Branching on symmetry in a 2-RDM bound: 5 electrons in 6 orbitals of TiH₂⁺ with its Ti–H3 bond stretched to 2.05 Å

TiH₂⁺, bent to 120°, with its Ti–H3 bond stretched from 1.73 to 2.05 Å. It lies in the xy plane. Bond lengths in Å: Ti–H2 1.73. We keep 5 electrons in 6 localized ROHF/def2-SVP orbitals of the doublet, and freeze the other 18. Filled in the mean field: 1 = σ(Ti–H2), 2 = σ(Ti–H3). Half filled: 3 = d(Ti). Empty: 4 = σ*(Ti–H3), 5 = dyz(Ti), 6 = σ*(Ti–H2).

H = Σ h_pq E_pq + ½ Σ (pq|rs)(E_pq E_rs − δ_qr E_ps), where E_pq = a_p†a_q + b_p†b_q, and a and b annihilate up and down electrons. Our bounds are for this finite model, defined by these rounded integrals, with h_pq = h_qp, (pq|rs) = (qp|rs) = (rs|pq) and all others zero. Repulsion integrals under 10 were replaced by their mean field. All energies are in millihartree.
h11 = −2010, h22 = −1837, h33 = −2169, h44 = −1715, h55 = −2149, h66 = −1792, h12 = 10, h13 = 23, h14 = 99, h16 = −131, h23 = 27, h24 = −132, h26 = 91, h34 = 14, h36 = 8, h46 = 230
(11|11) = 526, (11|22) = 220, (11|33) = 365, (11|44) = 287, (11|55) = 373, (11|66) = 418, (22|22) = 473, (22|33) = 323, (22|44) = 373, (22|55) = 325, (22|66) = 279, (33|33) = 706, (33|44) = 425, (33|55) = 619, (33|66) = 474, (44|44) = 393, (44|55) = 414, (44|66) = 345, (55|55) = 635, (55|66) = 466, (66|66) = 453
(14|14) = 11, (15|15) = 10, (16|16) = 118, (24|24) = 107, (26|26) = 10, (34|34) = 14, (35|35) = 26, (36|36) = 16, (45|45) = 13, (46|46) = 27, (56|56) = 15
(11|14) = −24, (11|16) = −83, (11|24) = 56, (11|26) = −17, (11|36) = −12, (11|46) = −28, (22|14) = −15, (22|16) = 49, (22|24) = −86, (22|26) = −19, (22|34) = −12, (22|46) = −11, (33|12) = −19, (33|13) = −23, (33|14) = −44, (33|16) = 116, (33|23) = −27, (33|24) = 105, (33|26) = −37, (33|34) = −12, (33|46) = −87, (44|12) = −11, (44|14) = −22, (44|16) = 63, (44|23) = −10, (44|26) = −29, (44|34) = −12, (44|46) = −40, (55|12) = −16, (55|13) = −20, (55|14) = −38, (55|16) = 107, (55|23) = −22, (55|24) = 97, (55|26) = −30, (55|34) = −10, (55|36) = −13, (55|46) = −77, (66|12) = −13, (66|13) = −11, (66|14) = −37, (66|16) = 17, (66|23) = −12, (66|24) = 69, (66|26) = −22, (66|36) = −10, (66|46) = −54
(13|16) = −11, (14|46) = 12, (16|24) = 20, (16|46) = −31, (23|24) = −11, (24|46) = −32, (26|46) = 11

We want a narrow window on the energy E of the lowest doublet. Does symmetry help more than further positivity conditions? The variational 2-RDM (two-electron reduced density matrix) lower bound, or bootstrap, is a semidefinite program. Its unknowns are the one- and two-body moments (expectation values), and it minimizes ⟨H⟩ under conditions that the true state meets. The moments that it finds, the minimizer, need not be those of any state. They can be taken real, and averaged over spin rotations and the changes of orbitals' signs that leave H unchanged. For an open shell, averaging over rotations makes the program smaller but the bound weaker. We start with the sum rules ⟨N⟩ = 5, ⟨E_pq N⟩ = 5⟨E_pq⟩ and ⟨S²⟩ = ¾, and with ⟨O†O⟩ ≥ 0 for every O that removes two electrons (the P condition), adds two (Q) or moves one (G). Our plan from the start is to branch on a symmetry. In the first step we compare that with some cheap conditions, and then we set a target for the gap. At each later step we try further conditions, going on to larger ones, up to a limit, if none gains much. We shortlist them by their results, and from that list keep the cheapest that meets the target, or else the cheapest that gains at least half as much as the best.

For orbital 1, say, α1 = a1†a1, β1 = b1†b1, α1′ = 1 − α1, n1 = E11, m1 = 2 − n1, q1 = n1 − 1, S1 is its spin, and z1, s1 and d1 project on zero, single and double occupation. A configuration lists the number of electrons in each orbital. The upper bound comes from a trial state, here the lowest doublet eigenvector, at −6651.683. Its main configurations, with their weights rounded down, are 221000 90.8%, 201200 3.5%, 021002 2.4%, 211100 0.71%, 211001 0.62%, 121001 0.41%. Numbers are computed in floating point unless they are called proved. Proved bounds are rounded outwards. Unproved energies and gains can be off by 1 in their last digit, as we round them so that they add up. Working uses the printed numbers, an expectation value given without working uses the unrounded moments, and a 0 may be a small number rounded.

Step 1. P, Q and G give −6658.132, which leaves a gap of 6.449. We show a few of the moments, rounded, in units of 10⁻⁴. We mostly pick ones that differ a lot from the trial state's, or that a test below depends on.
moment | meaning | trial state | minimizer
n5 | electrons in dyz(Ti) | 2 | 770
q3 | excess electrons in d(Ti) | −2 | −395
s3 | d(Ti) singly occupied | 9980 | 9548
z2 | σ(Ti–H3) empty | 386 | 498
S2·S3 | spin correlation of σ(Ti–H3) and d(Ti) | −11 | −675
E42 | an electron from σ(Ti–H3) to σ*(Ti–H3) | 828 | 687
E64 | an electron from σ*(Ti–H3) to σ*(Ti–H2) | −335 | −455
Against the trial state, the minimizer changes the terms of H that move no electrons by +21.44. Among the others, it saves most on moving an electron from σ(Ti–H3) to σ*(Ti–H3) (−5.85), then an electron from σ*(Ti–H3) to σ*(Ti–H2) (−3.88), then a pair from σ(Ti–H2) to σ*(Ti–H2) (−3.56).

To find the numbered tests, we scan thousands of simple inequalities at the minimizer, and pick a few that it breaks, favouring short ones with a large estimated gain.

(1) The spin of d(Ti) can couple to σ(Ti–H3) only while that holds one electron, and S2·S3 is −¾ in a singlet and ¼ in a triplet. So S2·S3 ≥ −¾ s2.
⟨¾ s2 + S2·S3⟩ = ¾(520) + (−675) = −285, which is impossible. The trial state gives 118.

Erdahl's T1 condition is ⟨O†O + OO†⟩ ≥ 0 for any sum O of products of three annihilators. The three-body terms cancel. T2 is like T1, but for products of a creator followed by two annihilators. Braces limit O to some orbitals. Three sets in braces give the orbitals for each of O's three factors. Doublet or quartet limits O to that spin. We can ask that a few orbitals have a positive reduced density matrix, with only the electron numbers and spins that the other orbitals can complete. Its higher moments are new unknowns, shared with any other condition on those orbitals.
A condition's cost is its number of Lagrange multipliers: one for an equation or inequality, and r(r + 1)/2 for each spin block with r rows, which makes 2034 for P, Q and G. Its least eigenvalue is that of its matrix at the current minimizer, in the moments' units, with a row for each distinct product of operators. Its gain is the rise in the bound when we add it and solve again. A density matrix has a row for each allowed state. Higher moments are chosen to make the least eigenvalue as large as possible, even where kept conditions share them.
To search for good orbitals for a type of condition, we estimate the gains of many choices, solve with up to three of the most promising, and list the best. Other candidates may just take the orbitals of a numbered test. In all we solve with 14 conditions, and list 6.
condition | cost | least eigenvalue | gain
density matrix of {2,3} | 15 | −48 | 0.160
(1) for every choice of orbitals | 30 | – | 0.174
density matrix of {1,2,3} | 104 | −18 | 1.191
T1 on {1,2,4,6} | 220 | −89 | 1.914
quartet T2 on {1,2,3,4} | 300 | −260 | 1.220
T2 on {1,2,6}†{3}{1,2,3,4,6} | 456 | −258 | 1.060

Now consider symmetry. Every term of H changes the number of electrons in {5} by an even amount, so an eigenstate can be taken to have a definite parity there, which is that of the number of singly occupied orbitals.
{5} is even in the trial state, which requires −s5 = 0. The minimizer has ⟨−s5⟩ = −755, which shows that it mixes in the other parity.

We can add the density matrix of such a set with both parities, or branch: solve once with only its even states and once with only its odd ones, and take the lower of the two bounds.
orbitals | both parities | even | odd | gain
{5} | −6658.132 | −6657.227 | −6638.900 | 0.905
As planned, we branch on {5}, which gains less than the best of the conditions above, even though we put a low cap on their cost. Adding all of T1 instead would gain 5.237 at a cost of 2695. The odd branch is already above the trial state, so only the even one needs more work, and its gap is 5.544. We set a target of 1. From now on, a density matrix keeps only the states that can occur in that branch.

Step 2.
moment | meaning | trial state | minimizer
d4 | σ*(Ti–H3) doubly occupied | 372 | 438
z2 | σ(Ti–H3) empty | 386 | 470
S2·S3 | spin correlation of σ(Ti–H3) and d(Ti) | −11 | −310
S3·S4 | spin correlation of d(Ti) and σ*(Ti–H3) | 9 | 245
E64 | an electron from σ*(Ti–H3) to σ*(Ti–H2) | −335 | −462

The negative eigenvalues of the whole T1 matrix, over spin orbitals, add up to −3182 in those units, with most weight on products of the orbitals 234 (21%), 136 (14%), 124 (13%) and 126 (10%). Those of T2 add up to −10307, led by 2†23 (7%), 3†24 (6%), 4†34 (5%) and 3†16 (4%).

(2) The spin of d(Ti) can couple to σ*(Ti–H3) only while that holds one electron. So S3·S4 ≤ ¼ s4.
⟨¼ s4 − S3·S4⟩ = ¼(285) − 245 ≈ −174, which is impossible. The trial state gives 33. Mixing in 174/207 ≈ 84% of the trial state would repair it, so alone it can close at most that much of the gap.

(3) X = β1′ + β2′ + α3 − α1′ − α2′ takes integer values, so X(X − 1) ≥ 0.
⟨½X(X − 1)⟩ = ⟨α1′ + α2′ − α1′β1′ + α1′α2′ − β1′α2′ − α1′β2′ + β1′β2′ − α1′α3 + β1′α3 − α2′β2′ − α2′α3 + β2′α3⟩ = 434 + 605 − 349 + 90 − 101 − 101 + 90 − 236 + 172 − 470 − 399 + 192 = −73, which is impossible. The trial state gives 105.

T2′ extends T2 by letting each of its two squares add its own single annihilators, on any of the same orbitals, to O.
We solve with 16 conditions, and list 9.
condition | cost | least eigenvalue | gain
(2) alone | 1 | – | 0.452
(2) for every choice of orbitals | 30 | – | 0.730
quartet T1 on {1,2,3,4,6} | 55 | −91 | 1.296
(3) for every choice of orbitals | 60 | – | 0.084
density matrix of {3,4,6} | 104 | −24 | 1.028
T2 on {4,6}†{3}{2,3,4,6} | 126 | −220 | 0.788
T2′ on {4,6}†{3}{3,4,6} | 146 | −226 | 0.648
T1 on {1,2,4,6} | 220 | −91 | 2.211
T1 on {1,4}{2,6}{1,3,6} | 246 | −240 | 2.736
We keep T1 on {1,2,4,6}, and the gap falls to 3.333.

Step 3.
moment | meaning | trial state | minimizer
d4 | σ*(Ti–H3) doubly occupied | 372 | 417
S2·S3 | spin correlation of σ(Ti–H3) and d(Ti) | −11 | −269
S3·S4 | spin correlation of d(Ti) and σ*(Ti–H3) | 9 | 233
E42² | a pair from σ(Ti–H3) to σ*(Ti–H3) | −3692 | −3852
E61² | a pair from σ(Ti–H2) to σ*(Ti–H2) | −3130 | −3304

The negative eigenvalues of T1 add up to −2203, led by 234 (25%), 136 (15%), 124 (10%) and 125 (7%). Those of T2 add up to −7043, led by 2†23 (8%), 3†24 (8%), 4†34 (8%) and 3†16 (5%).

(4) W = S1·S4 − 2 S3·S4 vanishes unless σ*(Ti–H3) has an unpaired electron. If only orbital 1 has one too, W ≥ −¾, and if only 3 has, W ≥ −½. If both have, W is −¼ in the quartet and ¼ ± ½√7 in the doublets. So, rounding down, W ≥ −(9/8) s4.
⟨(9/8) s4 + S1·S4 − 2 S3·S4⟩ = (9/8)(215) + (−26) − 2(233) ≈ −250, which is impossible. The trial state gives 149. So alone it can close at most 250/399 ≈ 63% of the gap.

A triangle inequality says that the probabilities of an occupation pattern on three spin orbitals and of its opposite have a nonnegative sum.
We solve with 15 conditions, and list 9.
condition | cost | least eigenvalue | gain
(4) alone | 1 | – | 0.268
density matrix of {1,3,4} | 104 | −24 | 0.688
density matrix of {3,4,6} | 104 | −25 | 0.772
quartet T1 | 210 | −47 | 0.425
T1 on {1,3}{3,4}{2,4,6} | 218 | −239 | 1.420
T1 on {2,3,4,6} | 220 | −240 | 0.867
T1 on {1,4}{2,6}{1,3,6} | 246 | −218 | 1.209
all triangle inequalities | 440 | −61 | 0.117
T2′ on {2,4,6}†{3}{2,3,4,6} | 480 | −277 | 0.972
We keep the density matrix of {3,4,6}, and the gap falls to 2.561.

Step 4.
moment | meaning | trial state | minimizer
n5 | electrons in dyz(Ti) | 2 | 120
s3 | d(Ti) singly occupied | 9980 | 9823
m1n4 | holes in σ(Ti–H2) times electrons in σ*(Ti–H3) | 146 | 326
m2n4 | holes in σ(Ti–H3) times electrons in σ*(Ti–H3) | 1606 | 1734
E61² | a pair from σ(Ti–H2) to σ*(Ti–H2) | −3130 | −3267
Against the trial state, the minimizer changes the terms of H that move no electrons by +8.97. Among the others, it saves most on moving a pair from σ(Ti–H2) to σ*(Ti–H2) (−1.62), then an electron from σ(Ti–H3) to d(Ti) (−1.58), then an electron from σ*(Ti–H3) to σ*(Ti–H2) (−1.48).

The negative eigenvalues of T1 add up to −2173, led by 136 (15%), 234 (13%), 124 (10%) and 125 (8%). Those of T2 add up to −7018, led by 1†13 (6%), 3†16 (6%), 2†23 (6%) and 3†24 (5%).

(5) This tests the amplitude for moving an electron from σ(Ti–H3) to d(Ti) with the T1 operators u = a1a2a4, v = a1a2a6 and w = a1a3a4, writing (u,v) for ⟨u†v + vu†⟩.
(u,u) = ⟨α1α2α4 + α1′α2′α4′⟩ = ⟨α4 + α1′α2′ − α1′α4 − α2′α4⟩ = 506 + 61 − 89 − 458 = 20
(v,v) = ⟨α1α2α6 + α1′α2′α6′⟩ = ⟨α6 + α1′α2′ − α1′α6 − α2′α6⟩ = 401 + 61 − 334 − 102 = 26
(w,w) = ⟨α1α3α4 + α1′α3′α4′⟩ = ⟨α1′ − α1′α3 − α1′α4 + α3α4⟩ = 390 − 191 − 89 + 235 = 345
(u,v) = ⟨a6†a4 − a6†a4α1′ − a6†a4α2′⟩ = −197 − (−73) − (−103) = −21
(u,w) = ⟨−a3†a2α1′ + a3†a2α4⟩ = −95 + (−11) = −106
(v,w) = ⟨a3†a4†a6a2⟩ = −7
For O = 4u + 2v + w, (O,O) = 16(20) + 4(26) + 345 + 16(−21) + 8(−106) + 4(−7) = −443, which is impossible. The trial state gives 294.

We solve with 26 conditions, and list 12.
condition | cost | least eigenvalue | gain
T1 on {2,3,4} | 37 | −70 | 0.133
T1 on {1}{2,3}{4,6} | 46 | −24 | 0.179
density matrix of {1,2,3} | 104 | −14 | 0.691
T1 on {1,3}{2,3}{4,6} | 126 | −143 | 0.670
T2′ on {1,2}†{3}{1,2,3} | 146 | −104 | 0.268
T1 on {1,3}{3,4}{2,4,6} | 218 | −124 | 0.675
all triangle inequalities | 440 | 0 | 0.000
T2 on {1,2,3,6}†{1,3}{2,3} | 484 | −163 | 0.395
T1 on {1,3,4}{1,2,3,6}{2,3,4,6} | 796 | −182 | 1.305
density matrix of {1,2,3,4} | 836 | −5.4 | 1.492
T1 on {1,2,3,4,6} | 875 | −185 | 1.456
T2 on {1,2,3,4}†{1,3}{2,3,6} | 1200 | −176 | 0.659
The last addition has cut the gain of all triangle inequalities from 0.117 to 0.000. We keep T1 on {1,3,4}{1,2,3,6}{2,3,4,6}, and the gap falls to 1.256.

Step 5.
moment | meaning | trial state | minimizer
n5 | electrons in dyz(Ti) | 2 | 156
m1n5 | holes in σ(Ti–H2) times electrons in dyz(Ti) | 4 | 200
m2n5 | holes in σ(Ti–H3) times electrons in dyz(Ti) | 1 | 245
E42 | an electron from σ(Ti–H3) to σ*(Ti–H3) | 828 | 804
E64 | an electron from σ*(Ti–H3) to σ*(Ti–H2) | −335 | −363

The negative eigenvalues of T1 add up to −408, led by 125 (33%), 225 (15%), 156 (14%) and 135 (6%). Those of T2 add up to −2006, led by 4†25 (7%), 6†25 (5%), 6†16 (5%) and 4†24 (4%).

(6) This tests the amplitude for moving an electron from σ(Ti–H3) to d(Ti) with the T1 operators u = a1a2b5, v = a1a3b5 and w = a2a3b5.
(u,u) = ⟨α1α2β5 + α1′α2′β5′⟩ = ⟨β5 + α1′α2′ − α1′β5 − α2′β5⟩ = 78 + 44 − 50 − 61 = 11
(v,v) = ⟨α1α3β5 + α1′α3′β5′⟩ = ⟨α1′ − α1′α3 − α1′β5 + α3β5⟩ = 362 − 168 − 50 + 6 = 150
(w,w) = ⟨α2α3β5 + α2′α3′β5′⟩ = ⟨α2′ − α2′α3 − α2′β5 + α3β5⟩ = 522 − 237 − 61 + 6 = 230
(u,v) = ⟨−a3†a2α1′ + a3†a2β5⟩ = −64 + 1 = −63
(u,w) = ⟨a3†a1α2′ − a3†a1β5⟩ = 8 − 4 = 4
(v,w) = ⟨−a2†a1 + a2†a1α3 + a2†a1β5⟩ = −141 + 66 + (−3) = −78
For O = 7u + 3v + w, (O,O) = 49(11) + 9(150) + 230 + 42(−63) + 14(4) + 6(−78) = −939, which is impossible. The trial state gives 1752. So alone it can close at most 939/2691 ≈ 35% of the gap.

We solve with 12 conditions, and list 8.
condition | cost | least eigenvalue | gain
(6) alone | 1 | – | 0.014
quartet T1 | 210 | −24 | 0.073
T1 on {1,2,3,5} | 220 | −16 | 0.015
T2 on {3,6}†{4,6}{1,2,6} | 308 | −12 | 0.030
T1 on {5}{1,2,4,6}{1,2,3,4,6} | 355 | −38 | 0.115
all triangle inequalities | 440 | 0 | 0.000
density matrix of {1,2,3,4} | 836 | −1.5 | 0.526
T2′ on {1,3,4,6}†{1,4}{2,6} | 1039 | −23 | 0.120
We keep the density matrix of {1,2,3,4}, and the gap falls to 0.730.

That meets the target. Without branching, the same additions and the density matrix of {5} with both parities would leave 1.049. For comparison, the even branch would leave 0.825 with all of T1 at a cost of 2695, or 0.115 with all of T2′ at a cost of 30201.

For the member of the multiplet with Sz = S, which S₊ annihilates, instead of the average over rotations, P, Q and G alone would cost 5772 and leave an energy gap of 3.111.

For the conditions that we kept, the Lagrange multipliers write H as a constant plus terms with nonnegative expectation values (a sum-of-squares certificate, too long to print). Rounding them and the trial state, checking in exact arithmetic and rounding the result outwards proves that the odd branch is at least −6638.900, and that −6652.413 ≤ E ≤ −6651.682.
Evaluating the certificate in the trial state shows where the remaining gap is, rounded so as to add up: 0.080 in P, 0.154 in Q, 0.221 in G, 0.046 in T1 on {1,2,4,6}, 0.020 in the density matrix of {3,4,6}, 0.107 in T1 on {1,3,4}{1,2,3,6}{2,3,4,6} and 0.102 in the density matrix of {1,2,3,4}. The other condition has under 0.001.